IMS localization for one electron and a row of nuclei

(a) One electron has H = −∇² − Σ2Zᵢ/rᵢ in Rydberg units, with fixed charges Z = (1, 1, 2) on a line at x = (0, 9/2, 15/2). Enclose its lowest energy E₀, without the nuclei's repulsion.
(b) As in (a), with x = (0, 6, 10).
(c) As in (a), with x = (0, 9, 15).

Bounds are rounded outwards (lower ones down, upper ones up), and each ramp's cost is rounded up. Percentage gaps come from the rounded numbers as printed.

(a) Sharing the kinetic energy in proportion to the charges gives the united atom's energy. The united atom gives E₀ ≥ −(1 + 1 + 2)² = −16. To use the distances, write H = ΣJHJ − Σ|∇J|² for cut-offs J on overlapping slabs, with ΣJ² = 1. A cosine ramp of width w costs π²/(4w²) < 5/(2w²), and a slab pays for its narrower ramp. With the kinetic energy a slab's own nucleus gives at least −Z², and each other one at least −2Z over its distance from the slab.

With the ramps on [5/2, 4] and [21/4, 27/4], the slabs give
  around x = 0: −1 − 4 − 8/7 − 10/9 = −457/63 > −7.26
  around x = 9/2: −1 − 4/5 − 16/3 − 10/9 = −371/45 > −8.25
  around x = 15/2: −4 − 8/21 − 8/3 − 10/9 = −514/63 > −8.16
and E₀ is at least the least of these.

The 1s state of charge Z has ⟨1/r⟩ = 1/R − (1/R + Z)e^(−2ZR) about a point at distance R. The 1s state at x = 15/2 gives E₀ ≤ −4 − 4/15 + 64e^(−30)/15 − 2/3 + 14e^(−12)/3 < −4.93.

So −8.25 ≤ E₀ ≤ −4.93, a gap of 67% of the upper bound's size.

(b) The united atom gives E₀ ≥ −(1 + 1 + 2)² = −16.

With the ramps on [7/2, 11/2] and [15/2, 9], the slabs give
  around x = 0: −1 − 4 − 8/9 − 5/8 = −469/72 > −6.52
  around x = 6: −1 − 4/7 − 4 − 10/9 = −421/63 > −6.69
  around x = 10: −4 − 4/15 − 4/3 − 10/9 = −302/45 > −6.72
and E₀ is at least the least of these.

The 1s state at x = 10 gives E₀ ≤ −4 − 1/5 + 21e^(−40)/5 − 1/2 + 9e^(−16)/2 < −4.69.

So −6.72 ≤ E₀ ≤ −4.69, a gap of 43% of the upper bound's size.

(c) The united atom gives E₀ ≥ −(1 + 1 + 2)² = −16.

With the ramps on [6, 8] and [11, 27/2], the slabs give
  around x = 0: −1 − 2 − 4/7 − 5/8 = −235/56 > −4.20
  around x = 9: −1 − 1/3 − 8/3 − 5/8 = −37/8 > −4.63
  around x = 15: −4 − 2/11 − 1 − 2/5 = −307/55 > −5.59
and E₀ is at least the least of these.

The 1s state at x = 15 gives E₀ ≤ −4 − 2/15 + 62e^(−60)/15 − 1/3 + 13e^(−24)/3 < −4.46.

So −5.59 ≤ E₀ ≤ −4.46, a gap of 25% of the upper bound's size.